Beyond T2 with three-electron density matrices: 1,2-dithiete (C₂H₂S₂) with S1–S2 at 2.5 Å, (8e, 7o)

The model geometry is planar C2v, with these bond lengths in Å: C1–C2 1.35; C1–S2, C2–S1 1.76; S1–S2 2.12; C1–H1, C2–H2 1.08. Angle: H1–C1–C2 132°. From there S1–S2 is set to 2.5 Å, with the other exactly given coordinates fixed. H is the Coulomb Hamiltonian of 8 electrons in the 7 natural orbitals of a ¹A₁ CASSCF/6-31G solution, with 19 inner orbitals (8 a₁, 1 a₂, 2 b₁, 8 b₂) kept full. This finite model is defined by its integrals in double precision, and its lower bounds say nothing about the continuum.

Orbitals (C2v labels; main atomic weights):
1 (a₂): π*(S1–S2); S 3p 93%
2 (a₁): σ(C1–C2); C 2p 73%, C 2s 24%
3 (b₁): π(C1–C2); C 2p 97%
4 (a₁): σ(S1–S2); S 3p 97%
5 (b₂): σ*(S1–S2); S 3p 96%
6 (a₂): π*(C1–C2); C 2p 94%
7 (b₂): σ*(C1–C2); C 2p 50%, C 2s 48%

The determinant Φ with occupations |2222000⟩ lies at −871.7359 hartree. E is H's lowest singlet eigenvalue, in millihartree (mEh) from there, and −E will be called the correlation energy. How much of the gap that the two-electron conditions leave do the four three-electron conditions close, and which of them matter?

Energy bounds are rounded outwards (lower ones down, upper ones up). The gaps and percentages that follow come from the printed numbers, except the last sentence's shares, which are rounded to add up to 100%.

⟨H⟩ is linear in the one- and two-electron density matrices (the moments), so its minimum under conditions that every state obeys is a lower bound, here certified in interval arithmetic. The minimizing moments are called the optimum. With annihilators a, occupations n = a†a and their total N, ⟨B†B⟩ ≥ 0 for any linear combination B of monomials aa (D), a†a† (Q) or a†a (G). For aaa (T1) or a†aa (T2), the three-electron terms cancel in ⟨B†B + BB†⟩ ≥ 0. The moments are spin-invariant, and obey the sum rules ⟨X(N − 8)⟩ = ⟨XS_z⟩ = 0 for X = 1 or a†a.

Full CI (136 ¹A₁ functions) gives a state Ψ with the leading weights |2222000⟩ 0.867, |2220200⟩ 0.081, |2202020⟩ 0.031, |2112011⟩ 0.0090, |2200220⟩ 0.0032, |2022002⟩ 0.0030. Ψ proves E ≤ −103.4694 and is numerically exact, so a lower bound's gap to that is its own slack. With two-electron moments alone:
conditions | E ≥ | gap | gap over −E | seconds
DQG | −107.67 | 4.2006 | 4.1% | 0.2
DQG+T1 | −105.147 | 1.6776 | 1.6% | 0.4
DQG+T1+T2 | −103.6394 | 0.1700 | 0.16% | 1.7

T1 and T2 each ask only that a sum of two squares be positive. With three-electron moments as further unknowns, each square can be held positive alone: ⟨B†B⟩ ≥ 0 for B of type aaa (D3) and a†a†a† (Q3), which add up to T1, and a†aa (E3) and a†a†a (F3), which add up to T2. The sum rules, now also with X = a†a†aa, tie the 56 electron triples to the 28 pairs. The unknowns grow from 197 to 1,995, and the new conditions are matrices of these sizes, by spatial symmetry.
operators | a₁ | a₂ | b₁ | b₂
D3, Q3, spin 1/2 | 28 | 28 | 28 | 28
D3, Q3, spin 3/2 | 8 | 8 | 11 | 8
E3, F3, spin 1/2 | 86 | 86 | 85 | 86
E3, F3, spin 3/2 | 36 | 36 | 39 | 36

Each line below adds some of them to DQG+T1+T2. An eigenvalue is the least value of a condition's mean square over B with coefficients of norm 1, and the last column has those below −10⁻⁵ of the conditions left out, at the optimum found. That optimum is uncertified. Its three-electron moments do not enter ⟨H⟩ and need not be unique, so one violated inequality can sometimes be mended at no cost, even where the whole condition cannot.
added | E ≥ | gap over −E | share of the DQG+T1+T2 gap closed | seconds | eigenvalues
D3 and Q3 | −103.6391 | 0.16% | 0.2% | 14 | E3 −0.0033, F3 −0.0031
E3 | −103.5080 | 0.037% | 77% | 20 | Q3 −0.00046, F3 −0.00054
F3 | −103.4800 | 0.010% | 94% | 18 | D3 −0.00007, E3 −0.00007
E3 and F3 | −103.4760 | 0.0064% | 96% | 24 | –
all four | −103.4751 | 0.0055% | 97% | 26 | –

With D3 and Q3, the optimum violates E3, for example on orbitals 2 [σ(C1–C2)], 3 [π(C1–C2)], 4 [σ(S1–S2)], 6 [π*(C1–C2)] and 7 [σ*(C1–C2)]. Take B₁ = a†₄↓a₄↑a₂↑ and B₂ = a†₃↓a₇↑a₆↑.
rounded mean of | Ψ | optimum
B₁†B₁ = n₂↑n₄↑(1−n₄↓) = n₂↑n₄↑ − n₂↑n₄↑n₄↓ | 0.0008 | 0.0008
B₂†B₂ = (1−n₃↓)n₆↑n₇↑ | 0.0004 | 0.0002
B₁†B₂ = a†₂↑a†₄↑a₄↓a†₃↓a₇↑a₆↑ = a†₂↑a†₃↓a†₄↑a₇↑a₆↑a₄↓ | 0.0000 | 0.0013
In the last column the cross term's size exceeds the Cauchy–Schwarz limit √(0.0008×0.0002) = 0.0004. For B = B₁ − B₂, ⟨B†B⟩ = 0.0008 + 0.0002 − 2×0.0013 = −0.0016, against 0.0012 in Ψ. T2 lets this pass, because the optimum's ⟨BB†⟩ is about 0.95, which makes up for it. Imposing this 2×2 block alone gains next to nothing.

With E3, the optimum violates F3, for example on orbitals 2 [σ(C1–C2)], 3 [π(C1–C2)], 4 [σ(S1–S2)] and 5 [σ*(S1–S2)]. Take B₁ = a†₂↑a†₃↑a₅↓ and B₂ = a†₄↑a†₅↑a₃↓.
rounded mean of | Ψ | optimum
B₁†B₁ = (1−n₂↑)(1−n₃↑)n₅↓ = n₅↓ − n₂↑n₅↓ − n₃↑n₅↓ + n₂↑n₃↑n₅↓ | 0.00016 | 0.00018
B₂†B₂ = n₃↓(1−n₄↑)(1−n₅↑) | 0.00006 | 0.00004
B₁†B₂ = a†₅↓a₃↑a₂↑a†₄↑a†₅↑a₃↓ = a†₄↑a†₅↑a†₅↓a₃↓a₃↑a₂↑ | 0.00000 | 0.00029
In the last column the cross term's size exceeds the Cauchy–Schwarz limit √(0.00018×0.00004) = 0.00008. For B = B₁ − B₂, ⟨B†B⟩ = 0.00018 + 0.00004 − 2×0.00029 = −0.00036, against 0.00022 in Ψ. T2 lets this pass, because the optimum's ⟨BB†⟩ is about 0.87, which makes up for it. Imposing this 2×2 block alone gains next to nothing.

The optima can be compared with Ψ. In this selection, n with no arrow counts both spins, and S is an orbital's spin.
rounded mean of | Ψ | all four | DQG+T1+T2 | DQG
n₁ | 1.996 | 1.996 | 1.996 | 1.985
n₂ | 1.982 | 1.982 | 1.982 | 1.980
n₃ | 1.919 | 1.918 | 1.918 | 1.908
n₄ | 1.827 | 1.827 | 1.827 | 1.825
n₅ | 0.176 | 0.176 | 0.177 | 0.192
n₆ | 0.082 | 0.082 | 0.082 | 0.090
n₇ | 0.018 | 0.018 | 0.019 | 0.020
a†₅↑a†₅↓a₄↓a₄↑ | −0.279 | −0.279 | −0.279 | −0.279
a†₆↑a†₆↓a₃↓a₃↑ | −0.181 | −0.181 | −0.182 | −0.181
a†₇↑a†₇↓a₂↓a₂↑ | −0.060 | −0.060 | −0.060 | −0.065
S₃·S₆ | −0.007 | −0.007 | −0.007 | −0.004
S₂·S₇ | −0.006 | −0.006 | −0.006 | −0.006

So −103.4751 ≤ E ≤ −103.4694. The three-electron conditions divide the gap by about 0.1700/0.0057 = 30, for 15 times the run time. What is left is the sum of the certificate's squares in Ψ. In the one found, before rounding, F3 holds 67%, E3 holds 28% and Q3 holds 5%.